Weighted cluster bounds for the depleted Kondo model on the comb at n = 1

Spin-½ electrons move on an infinite one-dimensional lattice with sites A, B, C and D in each cell. Each site i of kind B or C also has a localized spin ½, labelled i′. Each cell's bonds, with the far end's cell offset in brackets, are of three types:
  α (backbone): A–C, C–A(1), with t = 1
  β (teeth): A–B, with t = 1.5
  γ (teeth): C–D, with t = 1.5
Coordination numbers are 3 for A and C, and 1 for B and D.

  H = −Σ_bonds t T_ij + Σ_sites J_K S_i·S_i′,

with T_ij = Σ_σ (c†_iσ c_jσ + h.c.) and S_i the spin at i. Here J_K = 0 on A and D; J_K = 6 on B and C. There is n = 1 electron per site, and e is the ground-state energy per site. How well do clusters of 2 to 6 sites, and stars, bound e from below?

Bounds are rounded outwards (lower ones down, upper ones up), and levels are rounded down unless marked “about”; a tiny safety margin can shift even round values. Gaps come from the printed numbers.

Single bonds. Sharing each site's terms equally among its bonds writes H as a sum of two-site operators h.
  α, 2 per cell (1 = A, 2 = C): h = −T_12 + 2 S_2·S_2′. With N = 0 to 4 electrons the lowest levels are 0, −2, −2.3074, −2 and 0.
  β, 1 per cell (1 = A, 2 = B): h = −1.5 T_12 + 6 S_2·S_2′. The levels are 0, −2.25 − 0.75√13 ≥ −4.9542, −0.75 − 0.75√33 ≥ −5.0585, −2.25 − 0.75√13 ≥ −4.9542 and 0.
  γ, 1 per cell (1 = C, 2 = D): h = −1.5 T_12 + 2 S_1·S_1′. The levels are 0, −0.75 − 0.75√5 ≥ −2.4271, −3.1772, −0.75 − 0.75√5 ≥ −2.4271 and 0.
The minima add, so e ≥ [2 × (−2.3074) − 5.0585 − 3.1772]/4 ≥ −3.2127.

Stars. Give each site its own terms and half of each of its bonds. Its neighbours then enter through a single orbital 2, with hopping ½√(Σt²).
  A: Σt² = 2 × 1² + 1.5², so h = −√1.0625 T_12, with lowest level −0.5√17 ≥ −2.0616 at N = 2.
  B: Σt² = 1.5², so h = −0.75 T_12 + 6 S_1·S_1′, with lowest level −4.6292 at N = 2.
  C: Σt² = 2 × 1² + 1.5², so h = −√1.0625 T_12 + 6 S_1·S_1′, with lowest level −4.7506 at N = 2.
  D: Σt² = 1.5², so h = −0.75 T_12, with lowest level −1.5 at N = 2.
So e ≥ [−2.0616 − 4.6292 − 4.7506 − 1.5000]/4 ≥ −3.2354.

Upper bounds come from trial states. Uncorrelated sites, filled at random so as to minimize just the on-site terms, have energy −2.25. A Fermi sea among frozen local spins (a net spin of 0.25 per site) gives e ≤ −1.84247. Matrix-product states of bond dimension 16 and 40 give e ≤ −2.65254 and −2.65265, the last with Sᶻ = 1 per cell. A gap is the distance from a lower bound to −2.65265, relative to the energy −2.25 + 2.65265 = 0.40265 gained over the uncorrelated sites.

Anderson's clusters. Averaging a ground state over the lattice's symmetries keeps its energy and gives equivalent terms equal means. So if a cluster operator h has the same total coefficient, for each type of term, as one cell of H, then 4e = ⟨h⟩, which is at least the lowest level λ of h over all sectors of particle number and Sᶻ. Particle–hole symmetry makes a chemical potential unnecessary. A cluster's means refer to the lowest state of h, or to a mixture if there are several. Several clusters (I, II, …) may share h, and then their λ add. In equal sharing, each of them counts once for every symmetric copy that it has per cell. The table gives the lower bound on e when each total is shared equally, and when the shares are optimized. Sites are named by position, so B1 is site B of cell 1.
row | sites | shape | bonds | largest sector | equal weights | optimized | gap | seconds
(a) | A0 B0 C0; A0 C0 D0 | path; path | 1α 1β; 1α 1γ | 28 | −2.93181 | −2.80469 | 38% | 0.1
(b) | A0 B0 C0 D0 | path | 1α 1β 1γ | 104 | −2.78403 | −2.78403 | 33% | <0.1
(c) | A0 B0 C0 D0 A1 | tree | 2α 1β 1γ | 325 | −2.66130 | −2.66101 | 2.1% | 0.2
(d) | A0 B0 C0 D0 A1 B1 | tree | 2α 2β 1γ | 2136 | −2.65860 | −2.65860 | 1.5% | 0.5
(e) | A0 C0 D0 A1 B1 C1 | tree | 3α 1β 1γ | 2136 | −2.84353 | −2.66013 | 1.9% | 4
With equal weights (e) loses to some smaller cluster.

Number the sites as listed, from 1. Row (a) has bonds α 13, β 12 in I and α 12, γ 23 in II. Its optimized weights round to
  h on I = −0.04 T_13 − 1.5 T_12 + 6 S_2·S_2′ + 0.03 S_3·S_3′.
  h on II = −1.96 T_12 − 1.5 T_23 + 5.97 S_2·S_2′.
With 0, 1, 2, … electrons the lowest levels are about 0.00, −4.95, −5.073, −5.102, −5.073, −4.95, 0.00 on I; 0.00, −5.57, −6.117, −6.117, −6.117, −5.57, 0.00 on II. The proved minima give e ≥ [−5.10236 − 6.11703]/4 ≥ −2.80485. A separate certificate, not shown, has less rounded coefficients, and its own minima over all particle numbers give −2.80469.

Row (c) has bonds α 13 35, β 12, γ 34. In its certificate, h is the sum over rows of the coefficient times the average of the operators.
operators | equal share | mean at equal shares (uncertified) | optimized coefficient, rounded
T_ij on α bonds, total −2:
  T_13 | 1/2 | 0.51 | −1.05
  T_35 | 1/2 | 0.56 | −0.95
The terms that leave no choice add −1.5 T_12 − 1.5 T_34 + 6 S_2·S_2′ + 6 S_3·S_3′.
The levels are about 0.00, −5.36, −10.25, −10.58, −10.644, −10.644, −10.644, −10.58, −10.25, −5.36, 0.00. The proved minimum gives e ≥ −10.64401/4 ≥ −2.66101. Equal weights let ⟨T_35⟩ exceed ⟨T_13⟩ by 0.05, and the optimum brings both to about 0.54.

The gap 0.00836 of (c) splits among the terms of H by the difference of their uncertified means:
term | coefficient per site | mean in the bound | in the best trial state | part of the gap
T_ij on α bonds | −0.5 | 0.5368 | 0.4939 | 0.0215
T_ij on β bonds | −0.375 | 0.7616 | 0.7309 | 0.0115
T_ij on γ bonds | −0.375 | 0.8448 | 0.8433 | 0.0006
S_i·S_i′ on B | 1.5 | −0.6504 | −0.6564 | −0.0090
S_i·S_i′ on C | 1.5 | −0.5431 | −0.5539 | −0.0162

Result: −2.65860 ≤ e ≤ −2.65265, a gap of 1.5%. The lower bound comes from row (d), by a separate certificate that is not shown.